A ferromagnet with one antiferromagnetic bond on a graph of seven sites and eleven bonds

For spins ½, Dᵢⱼ = 1/4 − Sᵢ·Sⱼ projects a pair on its singlet. Up to which K is the polarized state, of energy 0, a ground state?
  (a) H = 2D₁₂ + 3D₁₃ + 2D₁₄ + 2D₂₄ + 3D₃₅ + 3D₃₆ + D₄₅ + D₅₆ + D₅₇ + D₆₇ − K·D₂₅
  (b) H = 2D₁₂ + 2D₁₃ + D₁₄ + 2D₂₄ + 4D₂₅ + 4D₃₅ + 2D₃₆ + 2D₄₅ + D₅₇ + 4D₆₇ − K·D₅₆
  (c) H = D₁₂ + D₁₃ + D₁₄ + D₂₄ + D₂₅ + D₃₅ + D₃₆ + D₄₅ + D₅₇ + D₆₇ − K·D₅₆

Bounds are rounded outwards (lower ones down, upper ones up).

(a) By the octopus inequality of Caputo, Liggett and Richthammer, a star of positive couplings obeys Σᵢ JᵢDₖᵢ ≥ Σ JᵢJⱼDᵢⱼ/ΣJ, summed over the pairs of its ends, just as a star of conductances equals a mesh. Remove sites 7, 6, 3, 1 and 4 in turn:
  D₅₇ + D₆₇ ≥ (1/2)D₅₆, making (3/2)D₅₆
  3D₃₆ + (3/2)D₅₆ ≥ D₃₅, making 4D₃₅
  3D₁₃ + 4D₃₅ ≥ (12/7)D₁₅
  2D₁₂ + 2D₁₄ + (12/7)D₁₅ ≥ (7/10)D₂₄ + (3/5)D₂₅ + (3/5)D₄₅, making (27/10)D₂₄ and (8/5)D₄₅
  (27/10)D₂₄ + (8/5)D₄₅ ≥ (216/215)D₂₅, making (69/43)D₂₅
So H ≥ (69/43 − K)D₂₅, whatever the number of flipped spins.

One flipped spin with amplitudes cᵢ has 2⟨ψ|Dᵢⱼ|ψ⟩ = (cᵢ − cⱼ)². Take the network's voltages, in reverse order: c₂ = 86, c₅ = 0,
  c₄ = (27c₂ + 16c₅)/43 = 54
  c₁ = (7c₂ + 7c₄ + 6c₅)/20 = 49
  c₃ = (3c₁ + 4c₅)/7 = 21
  c₆ = (2c₃ + c₅)/3 = 14
  c₇ = (c₅ + c₆)/2 = 7
Then 2⟨ψ|H|ψ⟩ = 2·37² + 3·28² + 2·5² + 2·32² + 3·21² + 3·7² + 54² + 14² + 7² + 7² − 86²K = 11868 − 7396K. The threshold is exactly K = 69/43 ≈ 1.6047.

Subtracting the mean of c leaves this unchanged, and makes the squared norm 13399 − 231²/7 = 5776. At K = 2, then, the ground-state energy is at least 69/43 − 2 = −17/43 ≥ −0.3954 and at most (11868 − 14792)/(2·5776) = −731/2888 ≤ −0.2531. Numerically (uncertified) it is −0.270.

(b) Remove sites 7, 1, 2, 4 and 3 in turn:
  D₅₇ + 4D₆₇ ≥ (4/5)D₅₆
  2D₁₂ + 2D₁₃ + D₁₄ ≥ (4/5)D₂₃ + (2/5)D₂₄ + (2/5)D₃₄, making (12/5)D₂₄
  (4/5)D₂₃ + (12/5)D₂₄ + 4D₂₅ ≥ (4/15)D₃₄ + (4/9)D₃₅ + (4/3)D₄₅, making (2/3)D₃₄, (40/9)D₃₅ and (10/3)D₄₅
  (2/3)D₃₄ + (10/3)D₄₅ ≥ (5/9)D₃₅, making 5D₃₅
  5D₃₅ + 2D₃₆ ≥ (10/7)D₅₆, making (78/35)D₅₆
So H ≥ (78/35 − K)D₅₆.

The voltages are c₅ = 105, c₆ = 0,
  c₃ = (5c₅ + 2c₆)/7 = 75
  c₄ = (5c₅ + c₃)/6 = 100
  c₂ = (3c₄ + 5c₅ + c₃)/9 = 100
  c₁ = (2c₂ + 2c₃ + c₄)/5 = 90
  c₇ = (c₅ + 4c₆)/5 = 21
Then 2⟨ψ|H|ψ⟩ = 2·10² + 2·15² + 10² + 4·5² + 4·30² + 2·75² + 2·5² + 84² + 4·21² − 105²K = 24570 − 11025K. The threshold is exactly K = 78/35 ≈ 2.2286.

The squared norm becomes 45191 − 491²/7 = 75256/7. At K = 3, then, the ground-state energy is at least 78/35 − 3 = −27/35 ≥ −0.7715 and at most (24570 − 33075)/(2·(75256/7)) ≤ −0.3955. Numerically it is −0.513.

(c) Remove sites 7, 1, 2, 4 and 3 in turn:
  D₅₇ + D₆₇ ≥ (1/2)D₅₆
  D₁₂ + D₁₃ + D₁₄ ≥ (1/3)D₂₃ + (1/3)D₂₄ + (1/3)D₃₄, making (4/3)D₂₄
  (1/3)D₂₃ + (4/3)D₂₄ + D₂₅ ≥ (1/6)D₃₄ + (1/8)D₃₅ + (1/2)D₄₅, making (1/2)D₃₄, (9/8)D₃₅ and (3/2)D₄₅
  (1/2)D₃₄ + (3/2)D₄₅ ≥ (3/8)D₃₅, making (3/2)D₃₅
  (3/2)D₃₅ + D₃₆ ≥ (3/5)D₅₆, making (11/10)D₅₆
So H ≥ (11/10 − K)D₅₆.

The voltages are c₅ = 10, c₆ = 0,
  c₃ = (3c₅ + 2c₆)/5 = 6
  c₄ = (3c₅ + c₃)/4 = 9
  c₂ = (4c₄ + 3c₅ + c₃)/8 = 9
  c₁ = (c₂ + c₃ + c₄)/3 = 8
  c₇ = (c₅ + c₆)/2 = 5
Then 2⟨ψ|H|ψ⟩ = 1² + 2² + 1² + 1² + 4² + 6² + 1² + 5² + 5² − 10²K = 110 − 100K. The threshold is exactly K = 11/10 = 1.1.

The squared norm becomes 387 − 47²/7 = 500/7. At K = 2, then, the ground-state energy is at least 11/10 − 2 = −9/10 = −0.9 and at most (110 − 200)/(2·(500/7)) = −0.63. Numerically it is −0.733.